Nucleation of superconductivity in a film in a reversing magnetic field

The linearized Ginzburg–Landau operator H = −∂²/∂x² + (−i∂/∂y − A(x))² acts in the continuum strip, with ∂ψ/∂x = 0 at x = 0 and ∂ψ/∂x = −½ψ at x = 3. The field B = A′ is 0.5 for 0 < x < 1, −2 for 1 < x < 1.5 and 0 for 1.5 < x < 3, and A(0) = 0. Enclose E, the bottom of the spectrum.

Bounds are rounded outwards (lower ones down, upper ones up), and the least values of G and the parabolas' minima are rounded down. Gaps come from the printed numbers.

Here A = ½x, −2x + 2.5 and −0.5 in turn. For ψ = e^(iky)f(x), the potential for f is (A − k)², with lowest level E(k).

From above, take f = 16 − x² on 0 < x < 3.
x | ∫f² | ∫f′² | ∫Af² | ∫A²f²
0 to 1 | 3683/15 | 4/3 | 721/12 | 8303/420
1 to 1.5 | 49913/480 | 19/6 | 3/2 | 38751/4480
1.5 to 3 | 28653/160 | 63/2 | −28653/320 | 28653/640
The best k is ⟨A⟩ ≈ −0.0529, with energy 0.0681 + 0.1385 − 0.0028 + 0.0463 (the last from the boundary), so E ≤ 0.251.

At k = −0.1, for any continuous F, expanding ∫(f′ + Ff)² ≥ 0 bounds E(k) by the least of G = F′ − F² + (A + 0.1)².
x | F | G | least
0 to 0.25 | 0.2x | 0.21 + 0.1x + 0.21x² | 0.210
0.25 to 0.5 | 0.01 + 0.16x | 0.1699 + 0.0968x + 0.2244x² | 0.208
0.5 to 0.75 | 0.05 + 0.08x | 0.0875 + 0.092x + 0.2436x² | 0.194
0.75 to 1 | 0.11 | −0.0021 + 0.1x + 0.25x² | 0.213
1 to 1.25 | −0.09 + 0.2x | 6.9519 − 10.364x + 3.96x² | 0.184
1.25 to 1.5 | −0.14 + 0.24x | 6.9804 − 10.3328x + 3.9424x² | 0.209
1.5 to 1.75 | 0.1 + 0.08x | 0.23 − 0.016x − 0.0064x² | 0.182
1.75 to 2 | 0.03 + 0.12x | 0.2791 − 0.0072x − 0.0144x² | 0.207
2 to 2.25 | 0.03 + 0.12x | 0.2791 − 0.0072x − 0.0144x² | 0.190
2.25 to 2.5 | −0.06 + 0.16x | 0.3164 + 0.0192x − 0.0256x² | 0.204
2.5 to 2.75 | −0.16 + 0.2x | 0.3344 + 0.064x − 0.04x² | 0.207
2.75 to 3 | −0.27 + 0.24x | 0.3271 + 0.1296x − 0.0576x² | 0.197
The boundary terms have the right sign, as F(0) = 0 ≥ 0 and F(3) = 0.45 ≤ 0.5, so E(−0.1) ≥ 0.182, against an uncertified estimate of 0.247.

A ranges from −0.5 to 0.5, and beyond those k the potential only rises. In between, E(k) − k² is a minimum of functions linear in k, so it's concave and lies above its chords. Fine step potentials bound E(k) at each node:
k | E(k) ≥ | parabola below E back to the last node (rounded) | its minimum
−0.5 | 0.379 | – | –
−0.1 | 0.246 | k² + 0.2675k + 0.2628 | 0.244 at −0.13
0 | 0.247 | k² + 0.1100k + 0.2470 | 0.243 at −0.06
0.5 | 0.474 | k² − 0.0460k + 0.2470 | 0.246 at 0.02
The weakest stretch, −0.1 to 0, gives E ≥ 0.243.

Finite elements at k = −0.054 give E ≤ 0.245474. Adding nodes where the bound is weakest, with each E(k) bounded to five places:
nodes | weakest k | lower | gap/max abs(B) | seconds
2 | −0.05 | 0.174 | 0.036 | 0.07
4 | −0.05 | 0.24469 | 3.9e-4 | 0.1
6 | −0.05 | 0.245439 | 1.8e-5 | 0.2
With 6 nodes, the parabolas stay above the unrounded upper bound outside [−0.1, 0], so any minimizing k lies there.

At k = −0.054, ⟨x⟩ ≈ 1.19, ⟨(A − k)²⟩ ≈ 0.135 and E″ ≈ 1.4, and the regions hold 0.4682, 0.1910 and 0.3408 of the state (uncertified).